Band minimum with anisotropic spin–orbit coupling, in a hexagonal lattice with plane group p3

A spin-½ particle in the infinite plane has H = p² + 0.5 p₁σy − 0.25 p₂σx + V, where p₁ and p₂ are the components of −i∇ along ∇x and across it (on the side of ∇y), and

V = C₁ − 1.5 C₂
C₁ = cos 2x + cos 2y + cos(2x − 2y)
C₂ = sin(3x − y) − sin(2x − 3y) − sin(x + 2y)

The coordinates are the phases bᵢ·r of the cell's reciprocal basis, so ∇² = ∂x² + ∂x∂y + ∂y², with energies in units of ħ²b₁²/2m. Reciprocal vectors G = (h, j) have integer entries, and |G|² = h² + hj + j². Bound its least energy E₁ over all Bloch vectors. Γ is the point k = 0.

Bounds are rounded outwards (lower ones down, upper ones up), and squared distances are rounded up. Percentages come from the printed numbers.

Term by term V ≥ −(1×3 + 1.5×3) = −7.5, and subdividing the cell proves V ≥ v = −5.4. First bound E₀, the least energy of p² + V, whose eigenfunction is positive and so fully symmetric.

function | t = p² | mean square
f₁ = 1 | 0 | 1
f₂ = sin x − sin y − sin(x − y) | 1 | 3/2
f₃ = sin(2x − y) − sin(x − 2y) − sin(x + y) | 3 | 3/2
f₄ = cos 2x + cos 2y + cos(2x − 2y) | 4 | 3/2
f₅ = cos(3x − y) + cos(2x − 3y) + cos(x + 2y) | 7 | 3/2
f₆ = sin(3x − y) − sin(2x − 3y) − sin(x + 2y) | 7 | 3/2
f₇ = sin 3x − sin 3y − sin(3x − 3y) | 9 | 3/2
f₈ = sin(4x − 3y) − sin(3x + y) − sin(x − 4y) | 13 | 3/2
f₉ = sin(5x − 3y) − sin(3x + 2y) − sin(2x − 5y) | 19 | 3/2
f₁₀ = sin(5x − y) − sin(4x − 5y) − sin(x + 4y) | 21 | 3/2
f₁₁ = cos(5x − 4y) + cos(4x + y) + cos(x − 5y) | 21 | 3/2
f₁₂ = cos(6x − 2y) + cos(4x − 6y) + cos(2x + 4y) | 28 | 3/2

C₁f₁ = f₄
C₂f₁ = f₆
Vf₁ = f₄ − 1.5 f₆
C₁f₆ = −(1/2) f₂ − (1/2) f₃ − (1/2) f₇ − (1/2) f₈ + (1/2) f₉ + (1/2) f₁₀
C₂f₆ = (3/2) f₁ − f₅ + f₁₁ − (1/2) f₁₂
Vf₆ = −2.25 f₁ − 0.5 f₂ − 0.5 f₃ + 1.5 f₅ − 0.5 f₇ − 0.5 f₈ + 0.5 f₉ + 0.5 f₁₀ − 1.5 f₁₁ + 0.75 f₁₂

Orthogonal to f₁ and f₆, p² + V ≥ t + v ≥ 1 − 5.4 = −4.4. So E = −4.426 is a lower bound if the Schur complement of p² + V − E on f₁ and f₆ is nonnegative. Each other function lowers that by at most the product of its couplings over t + v − E, which leaves [[a, b], [b, c]], with
a = 4.426 − 1.5/3.026 ≥ 3.9302
c = 17.139 − 0.375/0.026 − 0.375/2.026 − 3.375/6.026 − 0.375/8.026 − 0.375/12.026 − 0.375/18.026 − 3.75/20.026 − 0.84375/27.026 ≥ 1.6535
b = −2.25
As a > 0 and ac ≥ b², E₀ ≥ −4.426. From above, f₁ + u f₆ has energy (−4.5 u + 10.5 u²)/(1 + 1.5 u²), and u = 0.2 gives E₀ ≤ −0.452. More functions give −0.89938 ≤ E₀ ≤ −0.89937.

Without V the least energy is min [p² − 0.5 |p|] = −0.0625, so E₁ ≥ −5.4625. Multiplying the minimizing spinor plane wave by that eigenfunction gives E₁ ≤ E₀ − 0.0625 ≤ −0.9618. Completing squares, H = (p₁ + 0.25σy)² + (p₂ − 0.125σx)² − 0.078125 + V. A gauge field, even a matrix one, can't bring the kinetic energy below that of the spinor's modulus, so this diamagnetic inequality gives E₁ ≥ E₀ − 0.078125 ≥ −0.9776. Or give a share s of p² to the spin terms and the rest to V, and add the two parts' least energies. These rows include the best of s = 0.1, 0.2, …, 0.9:

s | spin part ≥ | lattice part ≥ | E₁ ≥
0.2 | −0.3125 | −1.1540 | −1.4665
0.4 | −0.1563 | −1.5485 | −1.7048

The equal energies at ±k (time reversal) leave 1/2 of the zone, a quadrilateral with corners (2/3, −1/3), (1/3, 1/3), (1/3, −2/3) and (−1/3, 2/3). Keep 374 spinor waves, and use H ≥ p² − 0.5 |p| − 5.4 on the rest, with |p| ≥ |G| − max |k|, in a Schur complement at energy 0.4, to get a lower matrix. Cut the domain into cells, and let μ be the lower matrix's least eigenvalue at k, which is at most the lowest band there. For any point c, μ − |k − c|² is concave in k, so its least value at the corners bounds the whole cell. With rounded entries, eight triangles give E₁ ≥ −1.0197:

corners | μ there | c | squared distance to c | least difference
(1/6, 1/6), (−1/6, 1/3), (−1/3, 2/3) | −0.9628, −0.9394, −0.9295 | (−0.05, 0.38) | 0.0463, 0.0213, 0.0813 | −1.0108
(1/6, 1/6), (0, 0), (−1/6, 1/3) | −0.9628, −0.9414, −0.9394 | (0.05, 0.16) | 0.0145, 0.0361, 0.0395 | −0.9789
(1/6, 1/6), (1/3, 1/3), (−1/3, 2/3) | −0.9628, −0.9295, −0.9295 | (0, 0.43) | 0.0533, 0.0883, 0.0883 | −1.0178
(1/3, −1/6), (0, 0), (1/6, 1/6) | −0.9627, −0.9414, −0.9628 | (0.21, 0) | 0.0225, 0.0441, 0.0225 | −0.9855
(1/2, −1/2), (1/3, −2/3), (0, 0) | −0.9149, −0.9295, −0.9414 | (0.16, −0.32) | 0.0868, 0.0902, 0.0768 | −1.0197
(2/3, −1/3), (1/3, −1/6), (1/6, 1/6) | −0.9295, −0.9627, −0.9628 | (0.38, −0.05) | 0.0813, 0.0213, 0.0463 | −1.0108
(2/3, −1/3), (1/3, 1/3), (1/6, 1/6) | −0.9295, −0.9295, −0.9628 | (0.43, 0) | 0.0883, 0.0883, 0.0533 | −1.0178
(2/3, −1/3), (1/2, −1/2), (0, 0) | −0.9295, −0.9149, −0.9414 | (0.32, −0.16) | 0.0902, 0.0868, 0.0768 | −1.0197

Ritz's value at (1/4, 0), found by the bisection below, gives E₁ ≤ −0.969725. The slack is the distance to the best upper bound, as a share of E₀ − E₁ ≈ 0.0704. Now bisect the worst cell repeatedly, each half keeping its parent's bound if that is better. Here the corner values and distances aren't rounded.

method | E₁ ≥ | slack | time
diamagnetic | −0.9776 | 11% | –
sharing, s = 0.2 | −1.4665 | 706% | –
two triangles | −1.2628 | 416% | 0.4 s
eight triangles | −1.0189 | 70% | 2.0 s
30 triangles | −0.9743 | 6.5% | 6.7 s
120 triangles | −0.969739 | 0.020% | 25 s

So −0.969739 ≤ E₁ ≤ −0.969725. At Γ the band is at least −0.9414, so the minimum isn't there. The spin terms gain between 1.12 and 1.13 times what they do without V. At other couplings:

spin–orbit terms times | E₀ − E₁ | without V | a near-best k
0.5 | [0.0175, 0.0176] | 0.0156 | (0.13, 0)
1 | [0.0703, 0.0704] | 0.0625 | (0.25, 0)
1.5 | [0.1582, 0.1583] | 0.1406 | (0.38, 0.01)